Gap of a frustration-free condensate with 3 modes

N bosons with annihilators a, b, c have the Hamiltonian H/N, where H = B₁†B₁ + B₂†B₂ + B₃†B₃ + B₄†B₄ + B₅†B₅ and
B₁ = a² − b²
B₂ = ab − b²
B₃ = ac − b²
B₄ = ac − c²
B₅ = b² − bc
Bound the least nonzero level Δ as N → ∞.

All bounds are rounded outwards (lower ones down, upper ones up). The percentage width comes from the printed bounds.

H is a sum of positive terms hᵢⱼ, one for each pair of particles. On monomials in the creation operators it acts by differentiation, and is an integer matrix. Two particles: H = [[2,0,0,−2,0,0], [0,1,0,−2,0,0], [0,0,2,−2,0,−2], [−2,−1,−1,8,−1,0], [0,0,0,−2,1,0], [0,0,−1,0,0,2]] on a²,ab,ac,b²,bc,c². So a pair term has norm at most 9.313.

Upper bounds. A condensate φ on which every B vanishes has zero energy. Move one boson to an eigenvector of the weighted sum of ∇B∇Bᵀ/|φ|². That state is an eigenstate of H/N up to an error of order 1/√N, so each nonzero eigenvalue x is at least Δ. For example, by amplitudes a:b:c,
1:1:1 has [[7,−7,0], [−7,10,−3], [0,−3,3]]/3, x(3x² − 20x + 21) = 0, so Δ ≤ (10 − √37)/3 ≤ 1.30575.

Lower bounds. H² sums products of pair terms that coincide (≥ 0), share one particle (T) or are disjoint (R ≥ 0). If T + tR ≥ κH for n particles and some fixed t, averaging over the n-subsets of N particles gives T + tR(n − 3)/(N − 3) ≥ κH(N − 2)/(n − 2). For large N the left side is at most H², so Δ ≥ κ/(n − 2). For n = 3, κ is the least generalized eigenvalue away from the zero mode. On the class of connected states on which H acts:
a³,a²b,a²c,ab²,abc,ac²,b³,b²c,bc²,c³: H = [[6,0,0,−2,0,0,0,0,0,0], [0,4,0,−2,0,0,−6,0,0,0], [0,0,6,−2,0,−2,0,−2,0,0], [−6,−2,−2,10,−1,0,−6,0,0,0], [0,0,0,−2,4,0,−6,−2,−2,0], [0,0,−2,0,0,6,0,−2,0,−6], [0,−2,0,−2,−1,0,24,−2,0,0], [0,0,−2,0,−1,−2,−6,10,−2,0], [0,0,0,0,−1,0,0,−2,4,0], [0,0,0,0,0,−2,0,0,0,6]], T = [[24,0,0,−12,0,0,12,0,0,0], [0,18,0,−2,4,0,−96,8,0,0], [0,0,24,−12,0,−16,24,−8,0,12], [−36,−2,−12,54,−1,2,−132,14,2,0], [0,8,0,−2,14,0,−84,2,−8,0], [0,0,−16,2,0,34,12,−8,0,−48], [12,−32,8,−44,−14,4,396,−48,4,0], [0,8,−8,14,1,−8,−144,46,−8,6], [0,0,0,2,−4,0,12,−8,10,0], [0,0,4,0,0,−16,0,2,0,30]], κ = 0.5628
So Δ ≥ 0.562.

Lower bounds on Δ as n grows. Knabe's version uses only the n-particle gap ε and the pair term's norm, and the other columns are κ/(n − 2):
n | largest matrix | gap ε of H ≥ | Knabe (ε − 9.313)/(n − 2) | t = 0 | t = 1 | t = 100 | seconds
3 | 10 | 1.942 | none | 0.562 | 0.562 | 0.562 | 0.02
4 | 15 | 3.451 | none | 0.714 | 0.848 | 1.285 | 0.02
5 | 21 | 4.873 | none | 0.815 | 1.00 | 1.2979 | 0.02
7 | 36 | 7.538 | none | 0.948 | 1.13 | 1.3023 | 0.03
10 | 66 | 11.46 | 0.268 | 1.05 | 1.20 | 1.3038 | 0.04
15 | 136 | 18 | 0.668 | 1.11 | 1.242 | 1.3046 | 0.09
25 | 351 | 31.06 | 0.945 | 1.14 | 1.269 | 1.30516 | 0.7

So 1.30516 ≤ Δ ≤ 1.30575, a width of 0.045% of the upper bound. A worst state (uncertified) at n = 25, t = 100 has mean composition 33:32:35%, against 33:33:33% (100% in all before rounding) for the best condensate above.